Weighted clusters for a compass–Γ-type model on a bond-depleted ruby lattice, K = (−1, −1), Γ = −0.3

Spins 1/2 with Pauli matrices σ = (X, Y, Z) sit on an infinite ruby lattice with 1/4 of its bonds removed. Its 2D cell has six sites (A1 to A3, B1 to B3), and B2(1,0) is B2 shifted by (1,0) cells. Each cell's nine bonds form two symmetry classes:
class 1, K₁ = −1: x-bonds A1–A2, A1–A3, A2–A3 (making triangles)
class 2, K₂ = −1: y-bonds A1–B1, A2–B2(1,0), A3–B3(0,−1); z-bonds A1–B2, A2–B3, A3–B1(1,−1) (making hexagons)
H = Σ K σᵞᵢσᵞⱼ + Γ Σ (σᵅᵢσᵝⱼ + σᵝᵢσᵅⱼ) counts each bond once, with Γ = −0.3. Here γ is the bond's own axis, and α and β are the other two. Bound the ground-state energy per site, e.

Bounds are rounded outwards (lower ones down, upper ones up). Gaps and percentages come from the printed numbers.

Let k₁, k₂ be the means of ⟨σᵞσᵞ⟩ over each class and g₁, g₂ those of ⟨σᵅσᵝ + σᵝσᵅ⟩ over each class. Then e = −0.5 k₁ − k₂ − 0.15 g₁ − 0.3 g₂. A symmetry that permutes the bonds' axes permutes X, Y and Z with them, by a rotation that includes time reversal if the permutation is odd. One bond is diagonal in Bell states, with levels 1, 1, −0.4, −1.6. Term by term, e ≥ −(3/2) × 1.6 = −2.4000.

Any state bounds e from above. These repeat a unit along the given cell vectors, perhaps with commuting or disjoint gates on top, so that interval arithmetic can evaluate them on the infinite lattice.
optimized unit | repeated by | e ≤
six unentangled spins | (1,0) (0,1) | −0.8612
six spins with 9 commuting gates exp(−iθSᶻSᶻ), one a bond, in local axes | (1,0) (0,1) | −1.0863
one 12-site cluster | (1,0) (1,−2) | −1.0852
one 12-site cluster joined by one 4-site and one 3-site gate | (1,0) (1,−2) | −1.1412

For Anderson's cluster bound, spread one cell's total couplings, −3 for k₁, −6 for k₂, −0.9 for g₁ and −1.8 for g₂, over the matching terms in a cluster, to make an operator W. Averaged over its symmetry copies, ⟨W⟩ = 6e in the ground state, so e ≥ λ/6 for its lowest eigenvalue λ. The weights can be tuned, and other terms added with weights that cancel over equivalent places, since neither changes that average. These are five of 38 clusters tried with tuned weights, each the best trade-off of bound and simplicity in its size range, except IV, picked as a weaker contrast:
I, A1 with its four neighbours: A1, A2, A3, B1, B2
II, A1 with its four neighbours and two further sites: A1, A2, A3, B1, B2, A2(−1,0), A3(−1,1)
III, A1 with its four neighbours and three further sites: A1, B1, B2, A2(−1,0), A3(−1,1), B3(−1,0), A2, A3
IV, a class-1 bond with four of its five neighbours and two further sites: A1, A2, B1, B3, B2, B2(1,0), A3(0,1), A3(−1,1)
V, a class-1 triangle with its six neighbours: A1, A2, A3, B1, B2, B3, B2(1,0), B3(0,−1), B1(1,−1)

The table has certified lower bounds on e, with the number of free weights in brackets. The gap is from a row's best bound to the best trial state's energy, relative to that energy's magnitude, 1.1412.
cluster | sites | bonds by class | equal weights | tuned weights | added pair terms | added four-site terms | gap | seconds
I | 5 | 3+2 | −1.4217 | −1.2707 (2) | −1.2643 (10) | none free | 11% | 0.1
II | 7 | 3+4 | −1.4982 | −1.2551 (4) | −1.2388 (33) | not run | 8.6% | 1
III | 8 | 3+6 | −1.4240 | −1.2482 (6) | −1.2206 (57) | not run | 7.0% | 6
IV | 8 | 1+6 | −1.5090 | −1.3212 (4) | −1.3207 (30) | not run | 16% | 2
V | 9 | 3+6 | −1.2359 | none free | none free | not run | 8.3% | 0.4
On III, tuned weights close 62% of the gap from −1.4240 and added pair terms 9.8%. The 7 sites of II beat the 8 of IV by 0.0819.

Number the sites of V from 1 to 9. Equal weights put −1 for k₁ on 1–2, 1–3, 2–3; −1 for k₂ on 1–4, 1–5, 2–6, 2–7, 3–8, 3–9; −0.3 for g₁ on 1–2, 1–3, 2–3; −0.3 for g₂ on 1–4, 1–5, 2–6, 2–7, 3–8, 3–9. Interval Cholesky factorization proves W ≥ −7.4152, so e ≥ −1.2359.

The best lower bound is the table's entry for III with added pair terms, whose certificate isn't printed. So −1.2206 ≤ e ≤ −1.1412, which is 0.2800 to 0.3594 below the unentangled state's −0.8612. Diagonalizing 12 sites with periods (1,0) (1,−2) gives an uncertified −1.1635.
uncertified mean | optimum of cluster III | best trial state | difference × coefficient in e
k₁ | 0.5165 | 0.4825 | 0.0170
k₂ | 0.5422 | 0.5061 | 0.0361
g₁ | 0.6451 | 0.5931 | 0.0078
g₂ | 1.0776 | 1.0165 | 0.0183
The last column adds up to 0.0792, which differs from cluster III's gap of 0.0794 owing to rounding.

Retuning cluster III, without added terms, at other values of Γ gives these bounds, beside its uncertified means:
Γ | e ≥ | k₁ | k₂ | g₁ | g₂
−0.9 | −2.1405 | 0.45 | 0.55 | 0.80 | 1.11
−0.7 | −1.8394 | 0.47 | 0.55 | 0.79 | 1.10
−0.5 | −1.5416 | 0.49 | 0.55 | 0.77 | 1.10
−0.1 | −0.9612 | 0.52 | 0.56 | 0.68 | 1.07
0.1 | −0.9612 | 0.52 | 0.56 | −0.68 | −1.07
0.5 | −1.5416 | 0.49 | 0.55 | −0.77 | −1.10
Used as a trial state at another Γ, the original ground state has energy e + (0.5 g₁ + g₂)(Γ + 0.3), which can't be below that row's bound. Since e ≤ −1.1412, Γ = −0.1 gives 0.5 g₁ + g₂ ≥ (−0.9612 + 1.1412)/0.2 ≥ 0.900 and Γ = −0.9 gives 0.5 g₁ + g₂ ≤ (−2.1405 + 1.1412)/(−0.6) ≤ 1.666.